Proving Temple's hypothesis for ¹A₁, ³B₂ and ¹B₂ in He₂H³⁺ (equilateral triangle, R = 2.5 bohr)

Two electrons move in the continuum around fixed nuclei: He(1), He(2) and H form an equilateral triangle of side R, where R = 2.5. In atomic units Ĥ = h₁ + h₂ + 1/r₁₂, with h = −∇²/2 − 2/r_He(1) − 2/r_He(2) − 1/r_H. Energies omit the nuclear repulsion, 2·2/2.5 + 4/2.5 = 3.2. The point group is C2v, with He(1) at (0, 1.25, −0.43), He(2) at (0, −1.25, −0.43) and H at (0, 0, 1.73). In each of the sectors ¹A₁ (totally symmetric), ³B₂ (transforming like y) and ¹B₂, the levels are E₀ ≤ E₁ ≤ …, with each multiplet counted once. How much repulsion must a bound on E₁ keep for Temple's inequality to bound E₀?

Bounds are rounded outwards (lower ones and ρ down, upper ones up). Gaps and widths come from the printed numbers, and the gaps are rounded up.

For a normalized ψ of K symmetrized correlated Gaussians, λ = ⟨Ĥ⟩ is an upper bound and r = (Ĥ − λ)ψ is the residual. If λ < ρ ≤ E₁, then (Ĥ − E₀)(Ĥ − ρ) ≥ 0, which gives Temple's E₀ ≥ λ − ‖r‖²/(ρ − λ). Even with half its kinetic energy, h is certified to stay above −6. So with T the electrons' kinetic energy and any s > 0, Ĥ + c ≥ (T + s)/2 for c = 12 + s/2. Dividing the product by Ĥ + c discounts the residual's short wavelengths, and gives the weighted bound E₀ ≥ λ − μ(ρ + c)/(ρ − λ) for a certified μ ≥ 2⟨r|(T + s)⁻¹|r⟩. Both norms are rounded up far enough to cover the rounding of λ.

The states of h below −0.65 are counted by the eigenvalues above 1 of its Birman–Schwinger kernel. Expanding that in 1950 Sturmians, with a bound on the rest, shows that eigenvalue number 28 is at most 0.967, so there are only 27: 11×a₁ + 7×b₂ + 6×b₁ + 3×a₂. Gaussian orbitals |i⟩ approximate those, and 2×b₁ + 3×a₁ + 3×b₂ + a₂ more, marked °, allow for correlation. Bounds on their residuals prove h ≥ Σ eᵢ|i⟩⟨i| − 0.65(1 − P), where P projects on all 36. These are the main ones used below, with their radius about the centre of charge, their mean inverse distance from each kind of centre (which shows where they sit) and their e:

orbital | √⟨r²⟩ | ⟨1/r_He(1)⟩ | ⟨1/r_H⟩ | e
1a₁ | 1.44 | 1.15 | 0.43 | −3.3193
1b₂ | 1.55 | 1.26 | 0.40 | −3.1119
2a₁ | 1.87 | 0.52 | 1.08 | −2.0729
3a₁ | 2.0 | 0.66 | 0.36 | −1.5856
4a₁ | 2.7 | 0.47 | 0.41 | −1.4138
2b₂ | 2.5 | 0.48 | 0.49 | −1.3695
5a₁ | 2.7 | 0.44 | 0.56 | −1.2285
3b₂ | 3.2 | 0.46 | 0.27 | −1.2035
6a₁ | 3.7 | 0.32 | 0.41 | −1.0105
9b₂° | 3.2 | 0.72 | 0.41 | −0.2870
14a₁° | 3.2 | 0.96 | 0.33 | −0.2744
10b₂° | 3.4 | 0.98 | 0.33 | −0.1374

Without repulsion a configuration has its bare energy, the sum of its e. A state with an electron outside P is only known to lie above −3.3193 − 0.65 = −3.9693, a ceiling on every bound from these orbitals. Bazley's projection restores part of the repulsion: by Cauchy–Schwarz, 1/r₁₂ is at least the operator that is (Q r₁₂ Q)⁻¹ on a set Q of configurations and 0 elsewhere, so that replacement lowers every level. A bound is set either by an eigenvalue of the matrix inside Q or by something left outside. Q starts from the lowest two configurations. Each later step adds the lowest one outside if that holds the bound down, and otherwise the one that gains most at that step. The first few give a certificate: with their bare energies D on a diagonal and a rounded matrix M ≥ Q r₁₂ Q, completing squares in D + M⁻¹ − x leaves as many negative ones as there are eigenvalues below x. That is done with the exact M⁻¹ and shown rounded, without terms under 0.0005, and rounding M and x can leave it a little below the table's row for the same configurations. The conclusions use each table's last row, and not these short certificates. Each table also shows how far below λ the two bounds on E₀ fall with that ρ, rounded up.

¹A₁ has 14·15/2 (a₁⊗a₁) + 10·11/2 (b₂⊗b₂) + 8·9/2 (b₁⊗b₁) + 4·5/2 (a₂⊗a₂) = 206 configurations. With K = 256 (63 s), λ = −6.0618137, ‖r‖² = 0.0710, s = 2, c = 13 and μ = 1.09×10⁻⁶.

added to Q | its bare energy | ρ set by | ρ | ρ − λ | Temple gap | weighted gap
nothing |  | (1b₂)² | −6.224 | −0.1621863 | no bound | no bound
(1a₁)² | −3.3193 − 3.3193 = −6.6386 | Q's matrix | −6.073 | −0.0111863 | no bound | no bound
(1b₂)² | −3.1119 − 3.1119 = −6.2238 | Q's matrix | −5.454 | 0.6078137 | 0.117 | 0.0000136
1a₁ 3a₁ | −3.3193 − 1.5856 = −4.9049 | Q's matrix | −5.444 | 0.6178137 | 0.115 | 0.0000134
1b₂ 3b₂ | −3.1119 − 1.2035 = −4.3154 | Q's matrix | −5.436 | 0.6258137 | 0.114 | 0.0000132
1b₂ 10b₂° | −3.1119 − 0.1374 = −3.2493 | Q's matrix | −5.429 | 0.6328137 | 0.113 | 0.0000131
1a₁ 14a₁° | −3.3193 − 0.2744 = −3.5937 | Q's matrix | −5.424 | 0.6378137 | 0.112 | 0.0000130
all 206 |  | Q's matrix | −5.352 | 0.7098137 | 0.101 | 0.0000118

In this order it takes two configurations to lift ρ above λ. For the first three, with x = −5.446:

rows of M | rows of M⁻¹, to four decimals | diagonal of D + M⁻¹ − x
1.767  −0.719  0.163 | 0.6716  0.2593  −0.0014 | −0.5210
−0.719  1.860  −0.411 | 0.2593  0.6620  0.1091 | −0.1158
0.163  −0.411  2.106 | −0.0014  0.1091  0.4962 | 1.0373

The quadratic form is about 1.037(v₃ − 0.001v₁ + 0.105v₂)² − 0.521(v₁ − 0.498v₂)² + 0.0019v₂². Outside Q nothing is below 1a₁ 2a₁ at −5.3922, so E₁ ≥ −5.446, against the table's −5.444.

³B₂ has 14·10 (a₁⊗b₂) + 8·4 (b₁⊗a₂) = 172 configurations. With K = 128 (13 s), λ = −6.0074324, ‖r‖² = 0.0967, s = 2, c = 13 and μ = 2.14×10⁻⁶.

added to Q | its bare energy | ρ set by | ρ | ρ − λ | Temple gap | weighted gap
nothing |  | 1b₂ 2a₁ | −5.185 | 0.8224324 | 0.118 | 0.0000204
1a₁ 1b₂ | −3.3193 − 3.1119 = −6.4312 | 1b₂ 2a₁ | −5.185 | 0.8224324 | 0.118 | 0.0000204
1b₂ 2a₁ | −3.1119 − 2.0729 = −5.1848 | Q's matrix | −4.785 | 1.2224324 | 0.0792 | 0.0000144
1b₂ 6a₁ | −3.1119 − 1.0105 = −4.1224 | Q's matrix | −4.781 | 1.2264324 | 0.0789 | 0.0000144
2a₁ 3b₂ | −2.0729 − 1.2035 = −3.2764 | Q's matrix | −4.778 | 1.2294324 | 0.0787 | 0.0000144
1b₂ 4a₁ | −3.1119 − 1.4138 = −4.5257 | Q's matrix | −4.777 | 1.2304324 | 0.0786 | 0.0000144
2a₁ 9b₂° | −2.0729 − 0.2870 = −2.3599 | Q's matrix | −4.776 | 1.2314324 | 0.0786 | 0.0000143
all 172 |  | Q's matrix | −4.762 | 1.2454324 | 0.0777 | 0.0000142

Dropping the repulsion already gives ρ > λ. For the first three, with x = −4.783:

rows of M | rows of M⁻¹, to four decimals | diagonal of D + M⁻¹ − x
2.55  −0.09  0.04 | 0.3927  0.0137  −0.0027 | −1.2555
−0.09  2.51  −0.37 | 0.0137  0.4045  0.0380 | 0.0027
0.04  −0.37  3.92 | −0.0027  0.0380  0.2587 | 0.9193

The quadratic form is about −1.256(v₁ − 0.011v₂ + 0.002v₃)² + 0.919(v₃ + 0.041v₂)² + 0.0013v₂². Outside Q nothing is below 1b₂ 3a₁ at −4.6975, so E₁ ≥ −4.783, against the table's −4.781.

¹B₂ has 14·10 (a₁⊗b₂) + 8·4 (b₁⊗a₂) = 172 configurations. With K = 256 (54 s), λ = −5.3391333, ‖r‖² = 0.0660, s = 2, c = 13 and μ = 1.87×10⁻⁶.

added to Q | its bare energy | ρ set by | ρ | ρ − λ | Temple gap | weighted gap
nothing |  | 1b₂ 2a₁ | −5.185 | 0.1541333 | 0.429 | 0.0000949
1a₁ 1b₂ | −3.3193 − 3.1119 = −6.4312 | 1b₂ 2a₁ | −5.185 | 0.1541333 | 0.429 | 0.0000949
1b₂ 2a₁ | −3.1119 − 2.0729 = −5.1848 | Q's matrix | −4.758 | 0.5811333 | 0.114 | 0.0000266
1b₂ 6a₁ | −3.1119 − 1.0105 = −4.1224 | Q's matrix | −4.753 | 0.5861333 | 0.113 | 0.0000264
2a₁ 3b₂ | −2.0729 − 1.2035 = −3.2764 | Q's matrix | −4.751 | 0.5881333 | 0.113 | 0.0000263
1b₂ 5a₁ | −3.1119 − 1.2285 = −4.3404 | Q's matrix | −4.749 | 0.5901333 | 0.112 | 0.0000262
1a₁ 2b₂ | −3.3193 − 1.3695 = −4.6888 | Q's matrix | −4.747 | 0.5921333 | 0.112 | 0.0000261
all 172 |  | Q's matrix | −4.728 | 0.6111333 | 0.108 | 0.0000254

Dropping the repulsion already gives ρ > λ. For the first three, with x = −4.754:

rows of M | rows of M⁻¹, to four decimals | diagonal of D + M⁻¹ − x
1.101  −0.208  −0.043 | 0.9244  0.0819  0.0180 | −0.7528
−0.208  2.429  −0.374 | 0.0819  0.4251  0.0417 | −0.0057
−0.043  −0.374  3.902 | 0.0180  0.0417  0.2605 | 0.8921

The quadratic form is about 0.892(v₃ + 0.020v₁ + 0.047v₂)² − 0.753(v₁ − 0.108v₂)² + 0.0011v₂². Outside Q nothing is below 1b₂ 3a₁ at −4.6975, so E₁ ≥ −4.754, against the table's −4.753.

Below, E₀ is enclosed by λ and the smallest gap. Separate Ritz calculations bound E₁ from above. The width of E₀'s enclosure is given relative to the ionization energy (the ion's ground energy, from a separate trial function, less this level's upper bound: −3.317 + 6.061 = 2.744 for ¹A₁, −3.317 + 6.007 = 2.690 for ³B₂, −3.317 + 5.339 = 2.022 for ¹B₂).

sector | leading configurations of E₀ → E₁ (uncertified) | E₀ | width | E₁ | E₁ − E₀
¹A₁ | (1a₁)² (75%) → (1b₂)² (65%) | [−6.0618255, −6.0618137] | 0.00043% | [−5.352, −5.284] | [0.709, 0.778]
³B₂ | 1a₁ 1b₂ (over 99%) → 1b₂ 2a₁ (97%) | [−6.0074466, −6.0074324] | 0.00053% | [−4.762, −4.749] | [1.245, 1.259]
¹B₂ | 1a₁ 1b₂ (91%) → 1b₂ 2a₁ (88%) | [−5.3391587, −5.3391333] | 0.0013% | [−4.728, −4.704] | [0.611, 0.636]

The second Ritz value of ψ's Gaussians, −4.737 in ³B₂ and −4.698 in ¹B₂, is above E₁ and would be a false ρ. The lowest triplet is ³B₂, as the same methods give ³A₁ ≥ −4.9610, ³B₁ ≥ −4.5569 and ³A₂ ≥ −4.3622.